Does a stack of four dielectric layers reflect at every angle up to 45°?

An infinite stack of period 1 has thicknesses d = 0.1, 0.1, 0.6 and 0.2 and permittivities ε = 5, 16, 2 and 10. Let ν be the period over the vacuum wavelength, and λ = (2πν)². Light that has angle θ in vacuum obeys −(p u′)′ = λ w u, with p = 1 and w = ε − sin²θ for TE waves, or p = 1/ε and w = 1 − sin²θ/ε for TM waves. The first gap runs from ν₁ to ν₂. Is any frequency in it for both polarizations and all θ ≤ 45°?

Bounds are rounded outwards (lower ones down, upper ones up). Percentages come from the printed numbers.

As θ grows w falls, so by min–max every edge rises, and only ν₂ at 0° and ν₁ at 45° matter. At 0° the two polarizations have the same bands, so start there with TE. The edges are the two lowest antiperiodic eigenvalues λⱼ = 1/xⱼ, and by Hadamard's theorem the period's transfer matrix has (2 + tr T)/4 = Π(1 − λxⱼ). A layer with r = d/p, m = wd and φ² = λrm multiplies (u, pu′) by [[cos φ, r sin φ/φ], [−λm sin φ/φ, cos φ]]. The running product T is a power series with exact rational coefficients, shown here cut short and rounded:

through layer | r | m | T₁₁ | T₁₂ | T₂₁ | T₂₂
1 | 0.1 | 0.5 | 1 − 0.025λ + 0.00010417λ² | 0.1 − 0.00083333λ | −0.5λ + 0.0041667λ² | 1 − 0.025λ + 0.00010417λ²
2 | 0.1 | 1.6 | 1 − 0.155λ + 0.0049208λ² | 0.2 − 0.014λ | −2.1λ + 0.12683λ² | 1 − 0.265λ + 0.0087708λ²
3 | 0.6 | 1.2 | 1 − 1.775λ + 0.30962λ² | 0.8 − 0.317λ | −3.3λ + 1.2128λ² | 1 − 0.865λ + 0.17137λ²
4 | 0.2 | 2 | 1 − 2.635λ + 0.95785λ² | 1 − 0.66333λ | −5.3λ + 5.5562λ² | 1 − 2.665λ + 1.0917λ²

The full, unrounded product has
(2 + tr T)/4 ≈ 1 − 1.325 λ + 0.5123896 λ² − 0.07714576 λ³ + 0.006157997 λ⁴ − 0.0003044475 λ⁵ + …

The xⱼ are the Green's operator's eigenvalues, all positive, and Newton's identities give its traces sₙ = Σ xⱼⁿ:
s₁ = Σr Σm/4 = 1×5.3/4 = 1.325
s₂ ≈ 1.325 s₁ − 0.5123896 × 2 ≈ 0.7308458
s₃ ≈ 1.325 s₂ − 0.5123896 s₁ + 0.07714576 × 3 ≈ 0.5208917
s₄ ≈ 1.325 s₃ − 0.5123896 s₂ + 0.07714576 s₁ − 0.006157997 × 4 ≈ 0.3932899
s₅ ≈ 1.325 s₄ − 0.5123896 s₃ + 0.07714576 s₂ − 0.006157997 s₁ + 0.0003044475 × 5 ≈ 0.3039542

Since x₁ ≤ s₁, ν₁ ≥ 0.138 (Lyapunov, Krein). The ratio sₙ/sₙ₋₁ bounds x₁ from below, being a weighted mean of the xⱼ. Likewise the roots of (s₃ − xs₂)(s₅ − xs₄) = (s₄ − xs₃)² are Ritz values, and bound x₁ and x₂ from below. From these s₂ to s₅, x² − 1.07302x + 0.226639 ≈ 0, so x₁ ≥ 0.78390 and x₂ ≥ 0.289. Each leaves less of s₅ for the other: x₁⁵ + x₂⁵ ≤ s₅, with x₂ ≤ x₁, gives x₁ ≤ 0.78702 and x₂ ≤ 0.381. The exact traces confirm all four. Without rounding, in terms of ν = 1/(2π√x), and ending at other traces, against a true gap of about 0.099115 (uncertified, from the roots of 2 + tr T):

last trace | ν₁ | ν₂ | share of the gap proved
1 | ≥ 0.138 | ≥ 0.195 | none
2 | [0.172, 0.215] | ≥ 0.204 | none
3 | [0.177, 0.189] | ≥ 0.216 | 27.2%
4 | [0.1788, 0.1820] | [0.230, 0.434] | 48.4%
5 | [0.17940, 0.17976] | [0.258, 0.296] | 78.9%
6 | [0.179494, 0.179521] | [0.2737, 0.2813] | 95.0%
7 | [0.1795022, 0.1795041] | [0.2777, 0.2791] | 99.1%
8 | [0.1795027, 0.1795029] | [0.27846, 0.27870] | 99.8%
9 | [0.1795028, 0.1795029] | [0.278590, 0.278631] | 99.97%

For TM at 45°:

through layer | r | m | T₁₁ | T₁₂ | T₂₁ | T₂₂
1 | 0.5 | 0.09 | 1 − 0.0225λ + 8.4375×10⁻⁵λ² | 0.5 − 0.00375λ | −0.09λ + 0.000675λ² | 1 − 0.0225λ + 8.4375×10⁻⁵λ²
2 | 1.6 | 0.096875 | 1 − 0.244λ + 0.0076292λ² | 2.1 − 0.11983λ | −0.186875λ + 0.012332λ² | 1 − 0.14844λ + 0.0044438λ²
3 | 1.2 | 0.45 | 1 − 0.73825λ + 0.12064λ² | 3.3 − 0.97296λ | −0.636875λ + 0.21309λ² | 1 − 1.3634λ + 0.19565λ²
4 | 2 | 0.19 | 1 − 2.202λ + 0.77377λ² | 5.3 − 4.4535λ | −0.826875λ + 0.48640λ² | 1 − 2.1804λ + 0.68529λ²

The full, unrounded product has
(2 + tr T)/4 ≈ 1 − 1.09561 λ + 0.364765 λ² − 0.0473179 λ³ + 0.00325964 λ⁴ − 0.000139215 λ⁵ + …

s₁ = Σr Σm/4 = 5.3×0.826875/4 = 1.095609375
s₂ ≈ 1.09561 s₁ − 0.364765 × 2 ≈ 0.470831
s₃ ≈ 1.09561 s₂ − 0.364765 s₁ + 0.0473179 × 3 ≈ 0.258161
s₄ ≈ 1.09561 s₃ − 0.364765 s₂ + 0.0473179 s₁ − 0.00325964 × 4 ≈ 0.149904
s₅ ≈ 1.09561 s₄ − 0.364765 s₃ + 0.0473179 s₂ − 0.00325964 s₁ + 0.000139215 × 5 ≈ 0.0894717

From these s₂ to s₅, x² − 0.87141x + 0.15942 ≈ 0, so x₁ ≥ 0.61011 and x₂ ≥ 0.261. Then x₁ ≤ 0.61540 and x₂ ≤ 0.346. The exact traces confirm all four. Without rounding, in terms of ν = 1/(2π√x), and ending at other traces, against a true gap of about 0.08775:

last trace | ν₁ | ν₂ | share of the gap proved
1 | ≥ 0.152 | ≥ 0.215 | none
2 | [0.192, 0.243] | ≥ 0.228 | none
3 | [0.199, 0.215] | ≥ 0.236 | 23.9%
4 | [0.2017, 0.2075] | [0.246, 0.482] | 43.9%
5 | [0.20288, 0.20376] | [0.270, 0.312] | 75.5%
6 | [0.203133, 0.203206] | [0.2863, 0.2937] | 94.7%
7 | [0.2031563, 0.2031618] | [0.2901, 0.2914] | 99.1%
8 | [0.2031581, 0.2031586] | [0.29079, 0.29098] | 99.9%
9 | [0.2031582, 0.2031583] | [0.290894, 0.290923] | 99.98%

So ν₁ at 45° lies in [0.2031582, 0.2031583] for TM, and nine traces likewise put it in [0.18547, 0.18548] for TE, against [0.278590, 0.278631] for ν₂ at 0°. Hence 0.2031583 < ν < 0.278590 is in the gap throughout, which is 76% of the gap proved at 0°.